When does a Dirac level dive? Critical couplings of an exponential charge

In the continuum in three dimensions (ħ = c = 1, unit mass), the radial Dirac equations are G′ + κG/r = (1 + E − V)F and F′ − κF/r = (1 − E + V)G. Here V = −ζf, with f = (1 − (1 + 2.2r)e^(−4.4r))/r. For κ = −1, 1 and −2, bound the ζ at which the lowest level reaches the lower continuum, E = −1. Errors are relative to that ζ.

Bounds are rounded outwards (lower ones down, upper ones up). Errors come from the printed numbers.

At E = −1, eliminating F leaves the form ∫[(G′ + κG/r)²/(ζf) + (2 − ζf)G²] dr, which is positive until the level dives. Completing the square with any y(r) gives ζ ≥ inf L, where L = (2 + y′ − 2κy/r)/((1 + y²)f). Setting the form to zero for a trial G, with averages in G², gives ζ ≤ (1 + √(1 + PK))/P, with P = ⟨f⟩ and K = ⟨(G′/G + κ/r)²/f⟩. From a simple start, and with coefficients from convex optimization, each step adds the term that does best and can be rounded and proved in interval arithmetic, with near ties going to the shorter formula. A few of the others, picked by rank, are compared with it, using unrounded and uncertified optima. The tables give L at a few radii, the lower bound's error, and the time to round and prove it. Errors are measured from the middle of a validated node count's interval.

Take κ = −1.
1. With y = 0.6, L = (2 + 1.2/r)/(1.36f) ≥ 2.1, tightest at r ≈ 0.54.
2. Adding ln(1 + r) removes 94% of the error. That gain would be 99.9% as large with 1/(2 + r) and 50% with r e^(−r). With y = 0.01 + 1.264 ln(1 + r), y′ + 2y/r = 0.02/r + 1.264(2 ln(1 + r)/r + 1/(1 + r)) and L ≥ 2.523, tightest at r ≈ 0.44 and 4.6.
3. Adding r/(4 + r²) removes 82% of the error. That gain would be 80% as large with r e^(−5r) and 19% with e^(−0.5r). The constant drops out. With y = 0.97 ln(1 + r) + 1.124r/(4 + r²), y′ + 2y/r = 1.94 ln(1 + r)/r + 0.97/(1 + r) + 1.124(12 + r²)/(4 + r²)² and L ≥ 2.5436, tightest at r ≈ 0.35.
4. Adding r/√(0.04 + r²) removes 89% of the error. That gain would be 99.8% as large with r/(0.2 + r) and 8.5% with r e^(−10r). With y = 1.166 ln(1 + r) + 0.546r/(4 + r²) − 0.01043r/√(0.04 + r²), y′ + 2y/r = 1.166(2 ln(1 + r)/r + 1/(1 + r)) + 0.546(12 + r²)/(4 + r²)² − 0.05215(3 + 50r²)/(1 + 25r²)^(3/2) and L ≥ 2.5477, tightest at r ≈ 0.28 and 0.70.
A node count gives 2.548213 < ζ < 2.548214.
step | L(0.1) | L(0.32) | L(0.61) | L(1.1) | L(2) | error | time
1 | 4.80 | 2.32 | 2.12 | 2.57 | 3.83 | 18% | 20 ms
2 | 2.642 | 2.531 | 2.531 | 2.576 | 2.586 | 0.99% | 80 ms
3 | 2.5624 | 2.5437 | 2.5438 | 2.5478 | 2.6110 | 0.18% | 0.2 s
4 | 2.55783 | 2.54777 | 2.54775 | 2.54809 | 2.54959 | 0.020% | 0.3 s
G = r e^(−2r) has P = 12122/9261 ≈ 1.30893 and K = ⟨2²/f⟩ ≈ 3.47517, so ζ ≤ 2.564 (0.62%).

Take κ = 1.
1. With y = −0.6, L = (2 + 1.2/r)/(1.36f) ≥ 2.1, tightest at r ≈ 0.54.
2. Adding 1/√r removes 95% of the error. That gain would be 97% as large with 1/(0.2 + r). With y = 1.44 − 1.516/√r, y′ − 2y/r = −2.88/r + 3.79/r^(3/2) and L ≥ 3.011, tightest at r ≈ 0.34 and 1.0.
3. Adding r/(0.2 + r) removes 84% of the error. That gain would be 84% as large with r e^(−5r). With y = 10.2 − 3.797/√r − 7.758r/(0.2 + r), y′ − 2y/r = −20.4/r + 9.4925/r^(3/2) + 38.79(1 + 10r)/(1 + 5r)² and L ≥ 3.0497, tightest at r ≈ 0.099, 0.47 and 1.2.
A node count gives 3.05714 < ζ < 3.05715.
step | L(0.1) | L(0.32) | L(0.61) | L(1.1) | L(2) | error | time
1 | 4.80 | 2.32 | 2.12 | 2.57 | 3.83 | 31% | 20 ms
2 | 3.545 | 3.014 | 3.038 | 3.015 | 3.349 | 1.5% | 0.1 s
3 | 3.0498 | 3.0571 | 3.0530 | 3.0516 | 3.1138 | 0.24% | 0.3 s
G = r² e^(−2.7r) has P ≈ 1.11379 and K = ⟨(3/r − 2.7)²/f⟩ ≈ 4.34599, so ζ ≤ 3.068 (0.36%). G = r⁴ e^(−9.5√r) has P ≈ 1.10463 and K = ⟨(5/r − 4.75/√r)²/f⟩ ≈ 4.22371, so ζ ≤ 3.0601 (0.097%).

Take κ = −2.
1. With y = 0.7, L = (2 + 2.8/r)/(1.49f) ≥ 3.19, tightest at r ≈ 0.69.
2. Adding r/(2 + r) removes 95% of the error. That gain would be 99% as large with r/√(4 + r²). The constant drops out. With y = 2.63r/(2 + r), y′ + 4y/r = 5.26(5 + 2r)/(2 + r)² and L ≥ 3.578, tightest at r ≈ 0.78.
3. Adding r e^(−2r) removes 93% of the error. That gain would be 99% as large with r/(0.25 + r²). With y = 2.6873r/(2 + r) − 0.116r e^(−2r), y′ + 4y/r = 5.3746(5 + 2r)/(2 + r)² + 0.116(2r − 5)e^(−2r) and L ≥ 3.5959, tightest at r ≈ 0.60 and 1.8.
A node count gives 3.59714 < ζ < 3.59715.
step | L(0.2) | L(0.46) | L(0.76) | L(1.2) | L(2) | error | time
1 | 5.33 | 3.40 | 3.20 | 3.56 | 4.57 | 11% | 20 ms
2 | 3.696 | 3.605 | 3.579 | 3.596 | 3.637 | 0.53% | 50 ms
3 | 3.6050 | 3.5964 | 3.5964 | 3.5979 | 3.5971 | 0.035% | 0.2 s
G = r² e^(−2.9r) has P ≈ 1.16762 and K = ⟨2.9²/f⟩ ≈ 7.97279, so ζ ≤ 3.6064 (0.26%). G = r⁴ e^(−9.9√r) has P ≈ 1.16647 and K = ⟨(2/r − 4.95/√r)²/f⟩ ≈ 7.91664, so ζ ≤ 3.5999 (0.077%).

The local and trial bounds alone prove that κ = −1 dives before κ = 1, and prove that κ = 1 dives before κ = −2.